Casimir bounds for V₆ as a triangle with a dangling site on each vertex

All 6 sites are V⁴⁺ (s = 1/2). H = Σ J Sᵢ·Sⱼ over 6 bonds (model values, cm⁻¹):
J = 120 on 1–4, 2–5, 3–6
J = 100 on 1–2, 1–3, 2–3
Bound E₀, the lowest of its 64 energies, by splitting H into solvable pieces.

Bounds are rounded outwards (lower ones down, upper ones up). Gaps, the slack and its shares come from the printed numbers.

If H is a sum of pieces, E₀ is at least the sum of their lowest eigenvalues. S(A) sums the spins on the sites A, so S(A)² = Σ s(s+1) + 2Σ Sᵢ·Sⱼ. Two such spins of sizes a and b, coupled to c (written a ⊗ b → c), have S(A)·S(B) = [c(c+1) − a(a+1) − b(b+1)]/2. Images are under the 6 symmetries generated by (2 3)(5 6) and (1 2)(4 5).

Minimizing each bond, E₀ ≥ −3×100×(1/2)×(1/2 + 1) − 3×120×(1/2)×(1/2 + 1) = −495. That would need S₁·S(2,3,4) = −3×0.75 = −2.25, below its minimum −1.25.

A star is a site with some of its neighbours. A linear program shares the couplings among stars:
  50 S₁·S(2,4) ≥ −50×(1/2)×(1 + 1) = −50; likewise S₁·S(3,4), S₂·S(1,5), S₂·S(3,5), S₃·S(1,6) and S₃·S(2,6)
  20 S₁·S₄ ≥ −20×(1/2)×(1/2 + 1) = −15; likewise S₂·S₅ and S₃·S₆
Pairs in several pieces get their full J: 2×50 = 100 on 1–2; 2×50 + 20 = 120 on 1–4 (and pairs equivalent by symmetry). So E₀ ≥ −6×50 − 3×15 = −345. Triangles such as S(1,2,3)² gain nothing.

S(A)², S(B)² and S(A)·S(B) commute, so mixed pieces are solvable too, bonded or not:
  40 S₁·S(2,3,4) + (20/3) S(2,3,4)² is least at 1/2 ⊗ 3/2 → 1: 40×(−5/4) + (20/3)×(15/4) = −25 [3 images]
  −(40/3) S₄·S(2,3) + (10/3) S(2,3)² is least at 1/2 ⊗ 1 → 3/2: −(40/3)×(1/2) + (10/3)×2 = 0 [3 images]
  80 S₁·S₄ ≥ −80×(1/2)×(1/2 + 1) = −60; likewise S₂·S₅ and S₃·S₆
Pairs in several pieces get their full J: 2×40 + 40/3 + 20/3 = 100 on 1–2; 80 + 40 = 120 on 1–4; 40/3 − 40/3 = 0 on 1–5 (and pairs equivalent by symmetry). Subtract the squares' s(s+1) terms, 80×(3/4) = 60. So E₀ ≥ −3×25 − 3×60 − 60 = −315.

Any state's mean energy bounds E₀ from above. A collinear state with 2, 3, 4 down frustrates 2–3 and gives −3×30 − 2×25 + 25 = −115. In a coupled state Sᵢ acts as gᵢS(A) (projection theorem), with g = 1 at first. Joining A to B adds the energy K times the product S(A)·S(B), where K = Σ J gᵢgⱼ over the bonds between them:
  S₁ with S₄, 1/2 ⊗ 1/2 → 0: product (0 − 0.75 − 0.75)/2 = −0.75, K = 120, energy −90.
  S₃ with S₆, 1/2 ⊗ 1/2 → 0: product (0 − 0.75 − 0.75)/2 = −0.75, K = 120, energy −90.
  S₂ with S₅, 1/2 ⊗ 1/2 → 0: product (0 − 0.75 − 0.75)/2 = −0.75, K = 120, energy −90.
So E₀ ≤ −3×90 = −270, with S = 0.

method | certified E₀ | relative gap to −291.509
6 bonds | ≥ −495.00 | 70%
+ 12 stars | ≥ −345.00 | 18%
+ 1 triangle | ≥ −345.00 | 18%
9 pieces as above | ≥ −315.00 | 8.1%
SDP, ⟨O†O⟩ ≥ 0 for O linear in the spins (4 moments, <0.1 s) | ≥ −382.51 | 31%
SDP, O quadratic (14 moments, <0.1 s) | ≥ −291.510 | <0.001%
collinear | ≤ −115.00 | 61%
coupled | ≤ −270.00 | 7.4%
diagonalization (blocks ≤ 9, <0.1 s) | −291.510 to −291.509 | 0

Uncertified ⟨Sᵢ·Sⱼ⟩, averaged over images, in the ground state (coupled state in brackets): −0.132 (0.000) on 1–2, −0.699 (−0.750) on 1–4. The last split's slack, −291.509 + 315 = 23.491, divides among its pieces by how far their means in that state (from unrounded correlations) exceed their minima:
piece | mean | minimum | share with images
80 S₁·S₄ | −55.95 | −60 | 52%
40 S₁·S(2,3,4) + (20/3) S(2,3,4)² | −22.48 | −25 | 32%
−(40/3) S₄·S(2,3) + (10/3) S(2,3)² | 1.26 | 0 | 16%

Diagonalization finds S = 0 for the ground state. It puts other total spins, led by 1, above −198.90, so at least 92.609 cm⁻¹ higher.